Two electrons in Li₅¹³⁺, with neighbouring nuclei 0.6 bohr apart

Nuclei of charges 3, 3, 3, 3 and 3 are fixed at the apex and then round the base of a square pyramid with all edges 0.6 bohr. In atomic units and in the continuum, an electron has h = −∇²/2 − Σ Zₖ/rₖ. Bound the lowest level E of H = h₁ + h₂ + 1/r₁₂.

Final and intermediate bounds are rounded outwards (lower ones down, upper ones up). Gaps come from the printed bounds.

1. The united atom. Sharing the kinetic energy and the repulsion as 1/5, 1/5, 1/5, 1/5, 1/5 makes H an average of ions of charge 15. Their bare ground state has ⟨r₁₂⟩ = 7/48, so Bazley's projection gives E ≥ −225 + min(48/7, 675/8) = −1527/7 ≥ −218.15.

2. The two lowest levels e₁ and e₂ of h. With K = (κ² − ∇²)/2, each 1/rₖ is K/κ on e^(−κrₖ) and at most K/(2κ) on its K-orthogonal complement (Coulomb Sturmians). In K's inner product their normalized overlap is S = (1 + κd)e^(−κd) at distance d. So h's nth level is at least −κ²/2 if Σ Zₖ + λₙ ≤ 2κ, where λₙ is the nth largest eigenvalue of SₖₗZₗ.
At κ = 9.14, S is at most 0.0270 (d = 0.6) and 0.0038 (d = 0.6√2), and λ₁ is at most the largest row sum with the weights 1, 0.83, 0.83, 0.83, 0.83:
nucleus 1: 3 + 9.96·0.0270 ≤ 3.269
nuclei 2, 3, 4 and 5: 3 + (7.98·0.0270 + 2.49·0.0038)/0.83 ≤ 3.271
As 15 + 3.271 ≤ 2·9.14, e₁ ≥ −9.14²/2 ≥ −41.77.
At κ = 9.00, S, rounded up by less than 0.001, is 0.029 and 0.005, and by interlacing λ₂ is at most the largest absolute row sum after subtracting 0.028 from every S:
nucleus 1: 3·0.972 + 12·0.001 = 2.928
nuclei 2, 3, 4 and 5: 3·0.972 + 9·0.001 + 3·0.024 = 2.997
As 15 + 2.997 ≤ 2·9.00, e₂ ≥ −40.5. Without repulsion, E ≥ −2·41.77 = −83.54.

3. Projecting on the unknown orbital. With Δ = e₂ − e₁, the dipole sum rule limits each coordinate's variance in h's ground state to 1/(2Δ), so ⟨r₁₂⟩ ≤ √(3/Δ) for two electrons in it. Bazley's bound 2e₁ + min(√(Δ/3), Δ) rises with both levels, so their lower bounds may stand in.
E ≥ −2·41.77 + min(√(1.27/3), 1.27) ≥ −82.89.

4. A trial state. Put both electrons in (1 + s)e^(−s) at the centre of charge, with s = 5r. Its kinetic energy is (3/14)·5², its self-repulsion is (5373/12544)·5, and its potential is 5·v(s), with v = 1/s − (1/s + 19/14 + 5s/7 + s²/7)e^(−2s).
Charge 3 at distance 0.6√0.32: s ≤ 1.6971 and v ≥ 0.46940.
Charge 12 at distance 0.6√0.52: s ≤ 2.1634 and v ≥ 0.40895.
So E ≤ (3/7)·5² − 10·(3·0.46940 + 12·0.40895) + (5373/12544)·5 ≤ −50.30.

Result: −82.89 ≤ E ≤ −50.30. Relative to the trial state's total binding, 50.30, the gaps are 334% (united atom), 66.1% (no repulsion) and 64.8% (sum rule). A Gaussian basis gives e₁ ≈ −27.40 and e₂ ≈ −20.07 (uncertified), with which step 3 would give −53.24.